A two-dimensional donor in a magnetic field: moment bounds

In effective atomic units H = ½(p + A)² − 1/r in the continuum plane, with A_φ = r and no spin. Enclose E, the lowest level that goes as e^(imφ) with m = 0.

Bounds are rounded outwards (lower ones down, upper ones up). Gaps and percentages come from the printed numbers.

The radial potential is −1/r + ½r². Without the charge, the lowest radial function is g = exp(−½r²), at 1. Write E = 1 − b. Then b > 0, and dropping the r² term gives b ≤ 3.

The true radial function ψ is positive, so μⱼ = ∫rʲgψ dr are moments of a positive measure. Testing the equation against rʲg gives (b + j)μⱼ₊₁ = μⱼ + ½j²μⱼ₋₁. From μ₀ = 1,
  μ₁ = 1/b
  μ₂ = (μ₁ + ½μ₀)/(b + 1) = (2 + b)/[2b(1 + b)]
  μ₃ = (μ₂ + 2μ₁)/(b + 2) = (6 + 5b)/[2b(1 + b)(2 + b)]
  μ₄ = (μ₃ + (9/2)μ₂)/(b + 3) = (48 + 46b + 9b²)/[4b(1 + b)(2 + b)(3 + b)]
  μ₅ = (μ₄ + 8μ₃)/(b + 4) = (336 + 382b + 89b²)/[4b(1 + b)(2 + b)(3 + b)(4 + b)]
  μ₆ = (μ₅ + (25/2)μ₄)/(b + 5) = (5472 + 6564b + 2228b² + 225b³)/[8b(1 + b)(2 + b)(3 + b)(4 + b)(5 + b)]

So every Hankel determinant of the moments is positive. Each is cleared of positive factors here, and solved within the interval left so far.
  μ₀μ₂ − μ₁²: −2 + b² > 0, so b ≥ 1.4142.
  μ₁μ₃ − μ₂²: 4 + 10b + 4b² − b³ > 0, which gains nothing at this precision.
  3×3, from μ₀ to μ₄: −24 − 84b − 80b² − 10b³ + 15b⁴ + 4b⁵ > 0, so b ≥ 2.4098.
  3×3, from μ₁ to μ₅: 864 + 4320b + 7896b² + 6360b³ + 1844b⁴ − 326b⁵ − 279b⁶ − 40b⁷ > 0, which gains nothing at this precision.
  4×4, from μ₀ to μ₆: 103680 + 566784b + 1205568b² + 1158336b³ + 202080b⁴ − 643328b⁵ − 654664b⁶ − 252840b⁷ − 8576b⁸ + 28452b⁹ + 10671b¹⁰ + 1644b¹¹ + 96b¹² > 0, so b ≥ 2.7720.

Exact root isolation continues this, with abs(b) taken at the last upper bound:
last moment | degree in b | b ≥ | b ≤ | gap/abs(b) | seconds
μ₂ | 2 | 1.4 | 3.0 | 0.56 | <0.001
μ₃ | 3 | 1.4 | 3.0 | 0.56 | 0.001
μ₄ | 5 | 2.40 | 3.00 | 0.21 | 0.003
μ₅ | 7 | 2.40 | 3.00 | 0.21 | 0.004
μ₆ | 12 | 2.77 | 3.00 | 0.081 | 0.008
μ₇ | 14 | 2.772 | 2.863 | 0.032 | 0.008
μ₈ | 20 | 2.829 | 2.863 | 0.012 | 0.01
μ₉ | 22 | 2.8290 | 2.8389 | 0.0035 | 0.02
μ₁₀ | 30 | 2.8355 | 2.8389 | 0.0012 | 0.05
μ₁₁ | 33 | 2.83550 | 2.83645 | 3.3e-4 | 0.04
μ₁₂ | 42 | 2.83614 | 2.83645 | 1.1e-4 | 0.1
μ₁₃ | 45 | 2.836142 | 2.836229 | 3.1e-5 | 0.1
μ₁₄ | 56 | 2.836201 | 2.836229 | 9.9e-6 | 0.2
So −1.836229 ≤ E ≤ −1.836201. First-order theory gives b ≈ Γ(1/2)/Γ(1) ≈ 1.772, which understates the binding by 38%.